Three-index conditions on a few orbitals: triplet GeC, (8e, 8o)

The bond length is set to 1.80 Å. H is the Coulomb Hamiltonian of 8 electrons in the 8 natural orbitals of a ³B₁ CASSCF/def2-TZVP solution, with 15 inner orbitals (8 a₁, 1 a₂, 3 b₁, 3 b₂) kept full. This finite model is defined by its integrals in double precision, and its lower bounds say nothing about the continuum.

Orbitals (C2v labels; main atomic weights):
1 (a₁): σ; Ge 4s 48%, C 2s 37%
2 (a₁): mixed σ; Ge 4s 38%, C 2s 32%
3 (b₂): π; C 2p 55%, Ge 4p 44%
4 (a₁): σ; C 2p 66%, C 2s 15%
5 (b₁): π; C 2p 69%, Ge 4p 30%
6 (b₂): π*; Ge 4p 54%, C 2p 45%
7 (b₁): π*; Ge 4p 69%, C 2p 30%
8 (a₁): σ*; Ge 4p 50%, C 2p 21%

The determinant Φ with occupations |22211000⟩ and unpaired spins up lies at −2113.0554 hartree. E is H's lowest triplet eigenvalue, in millihartree (mEh) from there, and −E will be called the correlation energy. On which orbitals must T1 and T2′ be imposed to mend the DQG lower bound?

Energy bounds are rounded outwards (lower ones down, upper ones up). The gaps and percentages that follow come from the printed numbers.

⟨H⟩ is linear in the one- and two-electron density matrices (the moments), so its minimum under conditions that every state obeys is a lower bound, here certified in interval arithmetic. The minimizing moments are called the optimum. With annihilators a, occupations n = a†a and their total N, ⟨B†B⟩ ≥ 0 for any linear combination B of monomials aa (D), a†a† (Q) or a†a (G). For aaa (T1) or a†aa (T2), the three-electron terms cancel in ⟨B†B + BB†⟩ ≥ 0. T2′ is ⟨B†B + CC†⟩ ≥ 0, where C is of type a†aa and B adds single annihilators to it. With S_z = S = 1, the sum rules are ⟨X(N↑ − 5)⟩ = ⟨X(N↓ − 3)⟩ = ⟨XS₊⟩ = 0 for X = 1 or a†a.

Full CI (592 ³B₁ functions) gives a state Ψ with the leading weights |22211000⟩ 0.870, |22011200⟩ 0.032, |22111100⟩ 0.018, |22110110⟩ 0.015, |21220010⟩ 0.011, |21121100⟩ 0.0094 and occupations 1.980, 1.940, 1.873, 1.015, 0.973, 0.133, 0.059, 0.027. Another triplet lies only about 5.6 mEh higher, so an optimum may resemble a mixture of states more than Ψ. Ψ proves E ≤ −104.539 and is numerically exact, so a lower bound's gap to that is its own slack. DQG gives E ≥ −133.1 in 0.9 s, a gap of 28.561 mEh, or 27% of the correlation energy.

Restricted to k orbitals, T1 and T2′ are matrices with one row for each operator, or C(2k,3) + 2k C(2k,2) + 2k rows. The DQG optimum, with (uncertified) occupations 1.960, 1.901, 1.563, 1.034, 1.231, 0.145, 0.124, 0.043, violates them by over 10⁻⁵ on 3 of the 28 pairs, 30 of the 56 triples and 67 of the 70 quadruples of orbitals. An eigenvalue is the least value of a condition's mean square over B with coefficients of norm 1. Each line below adds the conditions on one of the most violated sets to DQG, or on all sets of a size at once, as separate matrices.
orbitals | rows | lowest eigenvalue | E ≥ | DQG gap closed
{3,6} | 32 | −0.020 | −133.0 | 0.4%
{5,7} | 32 | −0.014 | −133.1 | 0%
{2,3,6} | 116 | −0.022 | −132.8 | 1.1%
{3,5,6} | 116 | −0.020 | −132.9 | 0.7%
{3,6,8} | 116 | −0.020 | −133.0 | 0.4%
{3,5,6,7} | 288 | −0.029 | −130.4 | 9.5%
{1,2,3,6} | 288 | −0.024 | −132.4 | 2.5%
{2,3,5,6} | 288 | −0.023 | −132.7 | 1.4%
{2,3,6,7} | 288 | −0.023 | −132.6 | 1.8%
all pairs | 896 | – | −133.0 | 0.4%
all triples | 6496 | – | −131.8 | 4.6%

Now grow the best of those quadruples, 3, 5 [π] and 6, 7 [π*], by adding each time the orbital that exposes the lowest eigenvalue. The DQG optimum violates T1 on the set. For B = a₆↑a₃↓a₃↑ (braces are anticommutators), {B†, B} = n₃↑n₃↓n₆↑ + (1−n₃↑)(1−n₃↓)(1−n₆↑) = 1 − n₃↑ − n₃↓ − n₆↑ + n₃↑n₃↓ + n₃↑n₆↑ + n₃↓n₆↑ has the mean 0.004 in Ψ, but −0.019 in that optimum.
The DQG optimum violates T2′ on the set. Take B₁ = a†₅↑a₃↓a₃↑ and B₂ = a†₇↑a₆↑a₃↓.
rounded mean of | Ψ | DQG
{B₁†, B₁} = n₃↑n₃↓(1−n₅↑) + (1−n₃↑)(1−n₃↓)n₅↑ = n₅↑ + n₃↑n₃↓ − n₃↑n₅↑ − n₃↓n₅↑ | 0.050 | 0.046
{B₂†, B₂} = n₃↓n₆↑(1−n₇↑) + (1−n₃↓)(1−n₆↑)n₇↑ | 0.030 | 0.008
{B₁†, B₂} = −[n₃↓ + (1−n₃↓)]a†₃↑a†₇↑a₆↑a₅↑ = −a†₃↑a†₇↑a₆↑a₅↑ | 0.031 | 0.040
In the last column the cross term's size exceeds the Cauchy–Schwarz limit √(0.046×0.008) = 0.019. For B = B₁ − B₂, ⟨B†B + BB†⟩ = 0.046 + 0.008 − 2×0.040 = −0.026, against 0.018 in Ψ. With 288 rows on {3,5,6,7} (1.4 s), E ≥ −130.4: 9.5% of the DQG gap is closed.

Adding orbital 1, 2, 4 or 8 would expose an eigenvalue of −0.0071, −0.0089, −0.0051 or −0.0029, so 2 [mixed σ] is next. The previous optimum violates T1 on the enlarged set. Take B₁ = a₃↓a₃↑a₂↑, B₂ = a₆↓a₆↑a₂↑ and B₃ = a₇↓a₇↑a₂↑.
rounded mean of | Ψ | optimum
{B₁†, B₁} = n₂↑n₃↑n₃↓ + (1−n₂↑)(1−n₃↑)(1−n₃↓) = 1 − n₂↑ − n₃↑ − n₃↓ + n₂↑n₃↑ + n₂↑n₃↓ + n₃↑n₃↓ | 0.8964 | 0.6159
{B₂†, B₂} = n₂↑n₆↑n₆↓ + (1−n₂↑)(1−n₆↑)(1−n₆↓) | 0.0465 | 0.0315
{B₃†, B₃} = n₂↑n₇↑n₇↓ + (1−n₂↑)(1−n₇↑)(1−n₇↓) | 0.0086 | 0.0122
{B₁†, B₂} = [n₂↑ + (1−n₂↑)]a†₃↑a†₃↓a₆↓a₆↑ = a†₃↑a†₃↓a₆↓a₆↑ | −0.1768 | −0.1326
{B₁†, B₃} = [n₂↑ + (1−n₂↑)]a†₃↑a†₃↓a₇↓a₇↑ = a†₃↑a†₃↓a₇↓a₇↑ | −0.0121 | 0.0026
{B₂†, B₃} = [n₂↑ + (1−n₂↑)]a†₆↑a†₆↓a₇↓a₇↑ = a†₆↑a†₆↓a₇↓a₇↑ | 0.0065 | 0.0090
For B = B₁ + 4B₂ − 3B₃, the last column gives ⟨B†B + BB†⟩ = 0.6159 + 16×0.0315 + 9×0.0122 − 8×0.1326 − 6×0.0026 − 24×0.0090 = −0.0627, against 0.2200 in Ψ.
The previous optimum violates T2′ on the enlarged set. Take B₁ = a†₇↑a₃↑a₂↑, B₂ = a†₅↓a₃↓a₂↑, B₃ = a†₇↓a₃↓a₂↑ and B₄ = a†₅↑a₆↑a₂↑.
rounded mean of | Ψ | optimum
{B₁†, B₁} = n₂↑n₃↑(1−n₇↑) + (1−n₂↑)(1−n₃↑)n₇↑ = n₇↑ + n₂↑n₃↑ − n₂↑n₇↑ − n₃↑n₇↑ | 0.8975 | 0.8785
{B₂†, B₂} = n₂↑n₃↓(1−n₅↓) + (1−n₂↑)(1−n₃↓)n₅↓ | 0.9102 | 0.6337
{B₃†, B₃} = n₂↑n₃↓(1−n₇↓) + (1−n₂↑)(1−n₃↓)n₇↓ | 0.9135 | 0.6241
{B₄†, B₄} = n₂↑(1−n₅↑)n₆↑ + (1−n₂↑)n₅↑(1−n₆↑) | 0.0221 | 0.0061
{B₁†, B₂} = −[n₂↑ + (1−n₂↑)]a†₃↑a†₅↓a₇↑a₃↓ = −a†₃↑a†₅↓a₇↑a₃↓ | 0.0029 | 0.0076
{B₁†, B₃} = −[n₂↑ + (1−n₂↑)]a†₃↑a†₇↓a₇↑a₃↓ = −a†₃↑a†₇↓a₇↑a₃↓ | −0.0021 | −0.0024
{B₁†, B₄} = −[n₂↑ + (1−n₂↑)]a†₃↑a†₅↑a₇↑a₆↑ = −a†₃↑a†₅↑a₇↑a₆↑ | 0.0590 | 0.0573
{B₂†, B₃} = −[n₂↑n₃↓ − (1−n₂↑)(1−n₃↓)]a†₇↓a₅↓ = (1 − n₂↑ − n₃↓)a†₇↓a₅↓ | −0.0004 | 0.0062
{B₂†, B₄} = [n₂↑ + (1−n₂↑)]a†₃↓a†₅↑a₆↑a₅↓ = a†₃↓a†₅↑a₆↑a₅↓ | 0.0473 | 0.0300
{B₃†, B₄} = −[n₂↑ + (1−n₂↑)]a†₃↓a†₅↑a₇↓a₆↑ = −a†₃↓a†₅↑a₇↓a₆↑ | −0.0346 | −0.0359
For B = B₁ + B₂ − B₃ − 15B₄, the last column gives ⟨B†B + BB†⟩ = 0.8785 + 0.6337 + 0.6241 + 225×0.0061 + 2×0.0076 + 2×0.0024 − 30×0.0573 − 2×0.0062 − 30×0.0300 − 30×0.0359 = −0.1796, against 3.4775 in Ψ. With 580 rows on {2,3,5,6,7} (1.5 s), E ≥ −130.0: 11% of the DQG gap is closed.

Adding orbital 1, 4 or 8 would expose an eigenvalue of −0.010, −0.016 or −0.0075, so 4 [σ] is next. The previous optimum violates T1 on the enlarged set. Take B₁ = a₆↑a₅↓a₄↓, B₂ = a₅↓a₄↑a₃↓ and B₃ = a₅↓a₃↓a₂↑.
rounded mean of | Ψ | optimum
{B₁†, B₁} = n₄↓n₅↓n₆↑ + (1−n₄↓)(1−n₅↓)(1−n₆↑) = 1 − n₄↓ − n₅↓ − n₆↑ + n₄↓n₅↓ + n₄↓n₆↑ + n₅↓n₆↑ | 0.9044 | 0.6449
{B₂†, B₂} = n₃↓n₄↑n₅↓ + (1−n₃↓)(1−n₄↑)(1−n₅↓) | 0.0154 | 0.0175
{B₃†, B₃} = n₂↑n₃↓n₅↓ + (1−n₂↑)(1−n₃↓)(1−n₅↓) | 0.0078 | 0.0058
{B₁†, B₂} = −[n₅↓ + (1−n₅↓)]a†₄↓a†₆↑a₄↑a₃↓ = −a†₄↓a†₆↑a₄↑a₃↓ | −0.0786 | −0.0824
{B₁†, B₃} = −[n₅↓ + (1−n₅↓)]a†₄↓a†₆↑a₃↓a₂↑ = −a†₄↓a†₆↑a₃↓a₂↑ | −0.0320 | −0.0547
{B₂†, B₃} = −[n₃↓n₅↓ − (1−n₃↓)(1−n₅↓)]a†₄↑a₂↑ = (1 − n₃↓ − n₅↓)a†₄↑a₂↑ | 0.0010 | −0.0001
For B = B₁ + 3B₂ + 5B₃, the last column gives ⟨B†B + BB†⟩ = 0.6449 + 9×0.0175 + 25×0.0058 − 6×0.0824 − 10×0.0547 − 30×0.0001 = −0.0970, against 0.4764 in Ψ.
The previous optimum violates T2′ on the enlarged set. Take B₁ = a†₃↑a₆↓a₅↓, B₂ = a†₄↑a₅↓a₄↓, B₃ = a†₃↑a₇↓a₃↓ and B₄ = a†₆↑a₅↓a₃↓, with {B₂†, B₃} = 0.
rounded mean of | Ψ | optimum
{B₁†, B₁} = (1−n₃↑)n₅↓n₆↓ + n₃↑(1−n₅↓)(1−n₆↓) = n₃↑ − n₃↑n₅↓ − n₃↑n₆↓ + n₅↓n₆↓ | 0.9085 | 0.6657
{B₂†, B₂} = (1−n₄↑)n₄↓n₅↓ + n₄↑(1−n₄↓)(1−n₅↓) | 0.9483 | 0.6618
{B₃†, B₃} = (1−n₃↑)n₃↓n₇↓ + n₃↑(1−n₃↓)(1−n₇↓) | 0.0326 | 0.2976
{B₄†, B₄} = n₃↓n₅↓(1−n₆↑) + (1−n₃↓)(1−n₅↓)n₆↑ | 0.0537 | 0.0378
{B₁†, B₂} = [n₅↓ + (1−n₅↓)]a†₄↑a†₆↓a₄↓a₃↑ = a†₄↑a†₆↓a₄↓a₃↑ | 0.0152 | 0.0194
{B₁†, B₃} = [(1−n₃↑) + n₃↑]a†₅↓a†₆↓a₇↓a₃↓ = a†₅↓a†₆↓a₇↓a₃↓ | −0.0008 | −0.0109
{B₁†, B₄} = [n₅↓ + (1−n₅↓)]a†₆↑a†₆↓a₃↓a₃↑ = a†₆↑a†₆↓a₃↓a₃↑ | −0.1768 | −0.1298
{B₂†, B₄} = −[n₅↓ + (1−n₅↓)]a†₄↓a†₆↑a₄↑a₃↓ = −a†₄↓a†₆↑a₄↑a₃↓ | −0.0786 | −0.0824
{B₃†, B₄} = −[n₃↓ + (1−n₃↓)]a†₆↑a†₇↓a₅↓a₃↑ = −a†₆↑a†₇↓a₅↓a₃↑ | 0.0002 | 0.0411
For B = 2B₁ + B₂ − B₃ + 10B₄, the last column gives ⟨B†B + BB†⟩ = 4×0.6657 + 0.6618 + 0.2976 + 100×0.0378 + 4×0.0194 + 4×0.0109 − 40×0.1298 − 20×0.0824 − 20×0.0411 = −0.1386, against 1.4009 in Ψ. With 1,024 rows on {2,3,4,5,6,7} (2.3 s), E ≥ −127.8: 19% of the DQG gap is closed.

Adding orbital 1 or 8 would expose an eigenvalue of −0.016 or −0.014, so 1 [σ] is next. With 1,652 rows on {1,2,3,4,5,6,7} (4.5 s), E ≥ −121.37: 41% of the DQG gap is closed.

Orbital 8 [σ*] comes last. With 2,496 rows on {1,2,3,4,5,6,7,8} (12 s), E ≥ −106.399: 93% of the DQG gap is closed, and 1.860 mEh (1.8% of the correlation energy) is left.